Which solvable potential comes closest to a harmonic trap with a Gaussian plug in five dimensions?

In the continuum in five dimensions, H = −½∇² + V(r) (ħ = 1, unit mass), with V(r) = r²/2 + 5e^(−0.5r²). With n radial nodes, bound the levels (n = 0, ℓ = 0), (n = 1, ℓ = 0), (n = 1, ℓ = 1) and (n = 2, ℓ = 0) by pointwise comparison with solvable potentials. Errors, in brackets, are relative to the kinetic energy.

Bounds are rounded outwards (lower ones down, upper ones up). Errors and the gap come from the printed numbers.

Let U be V plus the centrifugal term. If U − W ≥ c everywhere, min–max puts each level above c plus W's level, and U − W ≤ c puts it below. Each c is proved in interval arithmetic, for rounded parameters. Only some of the forms tried are listed. On each side the last is the best, leaving aside any that barely improves on a simpler one. Errors are measured from the middle of the node count's interval.

For n = 0, ℓ = 0, U = r²/2 + 5e^(−0.5r²) + 1/r², and a validated node count gives 3.8468 < E < 3.8469, with a kinetic energy near 0.813.
- The oscillator form, W = ½[s(s − 1)/r² + b²r²], has the level ½[b(4n + 2s + 1)]. With s = 2 and b = 0.601: W = 1/r² + 0.1806005r² and U − W ≥ 1.9531, tightest at r ≈ 2.0. Adding ½[0.601·5] ≈ 1.5025 gives E ≥ 3.455 (48%).
- The Morse form, W = ½[α²b²(e^(−2α(r − s)) − 2e^(−α(r − s)))], has the level ½[−α²(b − n − ½)²] if b > n + ½, on the whole line, which only lowers it. With α = 0.21, s = 1.88 and b = 42.3: W = 39.4538445[e^(−0.42(r − 1.88)) − 2e^(−0.21(r − 1.88))] and U − W ≥ 42.356, tightest at r ≈ 2.0. Adding ½[−(0.21·41.8)²] ≈ −38.5266 gives E ≥ 3.829 (2.2%).
- From below, the search found no gain from moving s away from 2 in the oscillator form.
- Pseudoharmonic, with s = 4.11 and b = 1.03: W = 6.39105/r² + 0.53045r² and U − W ≤ −0.7722, tightest at r ≈ 1.8. Adding ½[1.03·9.22] ≈ 4.7483 gives E ≤ 3.977 (16%).
- The trigonometric Rosen–Morse form, W = ½[s(s − 1)α²/sin²(αr) − bα cot(αr)], has the level ½[−b²/(2n + 2s)² + α²(n + s)²] inside a wall at π/α. With α = 0.7, s = 3.85 and b = 4.2: W = 2.6882625/sin²(0.7r) − 1.47 cot(0.7r) and U − W ≤ 0.4634, tightest at r ≈ 1.5 and 2.6. Adding ½[2.695² − (4.2/7.7)²] ≈ 3.4828 gives E ≤ 3.947 (12%).
The gap is 15%. This is how far the two best curves lie from U:
r | 0.96 | 1.4 | 2 | 2.5 | 3.1
probability inside r | 2% | 13% | 53% | 85% | 98%
Morse, below | 0.006 | 0.021 | 0.00009 | 0.015 | 0.032
trigonometric Rosen–Morse, above | 0.852 | 0.008 | 0.051 | 0.001 | 0.460

For n = 1, ℓ = 0, U = r²/2 + 5e^(−0.5r²) + 1/r², and a validated node count gives 5.7133 < E < 5.7134, with a kinetic energy near 1.86.
- Oscillator, with s = 2 and b = 0.819: W = 1/r² + 0.3353805r² and U − W ≥ 1.224, tightest at r ≈ 2.3. Adding ½[0.819·9] ≈ 3.6855 gives E ≥ 4.90 (44%).
- Morse, with α = 0.22, s = 1.87 and b = 38.9: W = 36.619682[e^(−0.44(r − 1.87)) − 2e^(−0.22(r − 1.87))] and U − W ≥ 39.51, tightest at r ≈ 3.3. Adding ½[−(0.22·37.4)²] ≈ −33.8500 gives E ≥ 5.660 (2.9%).
- Pseudoharmonic, with s = 3.96 and b = 1.02: W = 5.8608/r² + 0.5202r² and U − W ≤ −0.558, tightest at r ≈ 1.6. Adding ½[1.02·12.92] ≈ 6.589 gives E ≤ 6.04 (18%).
- Trigonometric Rosen–Morse, with α = 0.65, s = 3.65 and b = 5.64: W = 2.043315625/sin²(0.65r) − 1.833 cot(0.65r) and U − W ≤ 1.574, tightest at r ≈ 1.2 and 3.1. Adding ½[3.0225² − (5.64/9.3)²] ≈ 4.384 gives E ≤ 5.96 (13%).

For n = 1, ℓ = 1, U = r²/2 + 5e^(−0.5r²) + 3/r², and a validated node count gives 6.4060 < E < 6.4061, with a kinetic energy near 2.38.
- Oscillator, with s = 3 and b = 0.883: W = 3/r² + 0.3898445r² and U − W ≥ 0.908, tightest at r ≈ 2.5. Adding ½[0.883·11] ≈ 4.857 gives E ≥ 5.76 (27%).
- Morse, with α = 0.31, s = 2.02 and b = 21.3: W = 21.7998045[e^(−0.62(r − 2.02)) − 2e^(−0.31(r − 2.02))] and U − W ≥ 25.1923, tightest at r ≈ 3.0. Adding ½[−(0.31·19.8)²] ≈ −18.8375 gives E ≥ 6.354 (2.2%).
- Trigonometric Rosen–Morse, with α = 0.57, s = 5.01 and b = 11.2: W = 3.263636745/sin²(0.57r) − 3.192 cot(0.57r) and U − W ≤ 1.136, tightest at r ≈ 1.4 and 3.2. Adding ½[3.4257² − (11.2/12.02)²] ≈ 5.434 gives E ≤ 6.57 (6.9%).
- Pseudoharmonic, with s = 4.55 and b = 1.02: W = 8.07625/r² + 0.5202r² and U − W ≤ −0.636, tightest at r ≈ 1.7 and 3.9. Adding ½[1.02·14.1] ≈ 7.191 gives E ≤ 6.56 (6.5%).

For n = 2, ℓ = 0, U = r²/2 + 5e^(−0.5r²) + 1/r², and a validated node count gives 7.578 < E < 7.579, with a kinetic energy near 2.91.
- Oscillator, with s = 2 and b = 0.925: W = 1/r² + 0.4278125r² and U − W ≥ 0.656, tightest at r ≈ 2.7. Adding ½[0.925·13] ≈ 6.013 gives E ≥ 6.66 (32%).
- Morse, with α = 0.22, s = 1.87 and b = 38.9: W = 36.619682[e^(−0.44(r − 1.87)) − 2e^(−0.22(r − 1.87))] and U − W ≥ 39.51, tightest at r ≈ 0.94 and 3.3. Adding ½[−(0.22·36.4)²] ≈ −32.064 gives E ≥ 7.44 (4.8%).
- Pseudoharmonic, with s = 3.86 and b = 1.01: W = 5.5198/r² + 0.51005r² and U − W ≤ −0.4, tightest at r ≈ 1.6 and 4.6. Adding ½[1.01·16.72] ≈ 8.444 gives E ≤ 8.05 (16%).
- Trigonometric Rosen–Morse, with α = 0.59, s = 3.72 and b = 8.4: W = 1.76110752/sin²(0.59r) − 2.478 cot(0.59r) and U − W ≤ 2.612, tightest at r ≈ 1.1 and 3.5. Adding ½[3.3748² − (8.4/11.44)²] ≈ 5.425 gives E ≤ 8.04 (16%).

By these comparisons, the step from (n = 1, ℓ = 1) up to (n = 2, ℓ = 0) is between 0.88 and 1.69, which proves their order.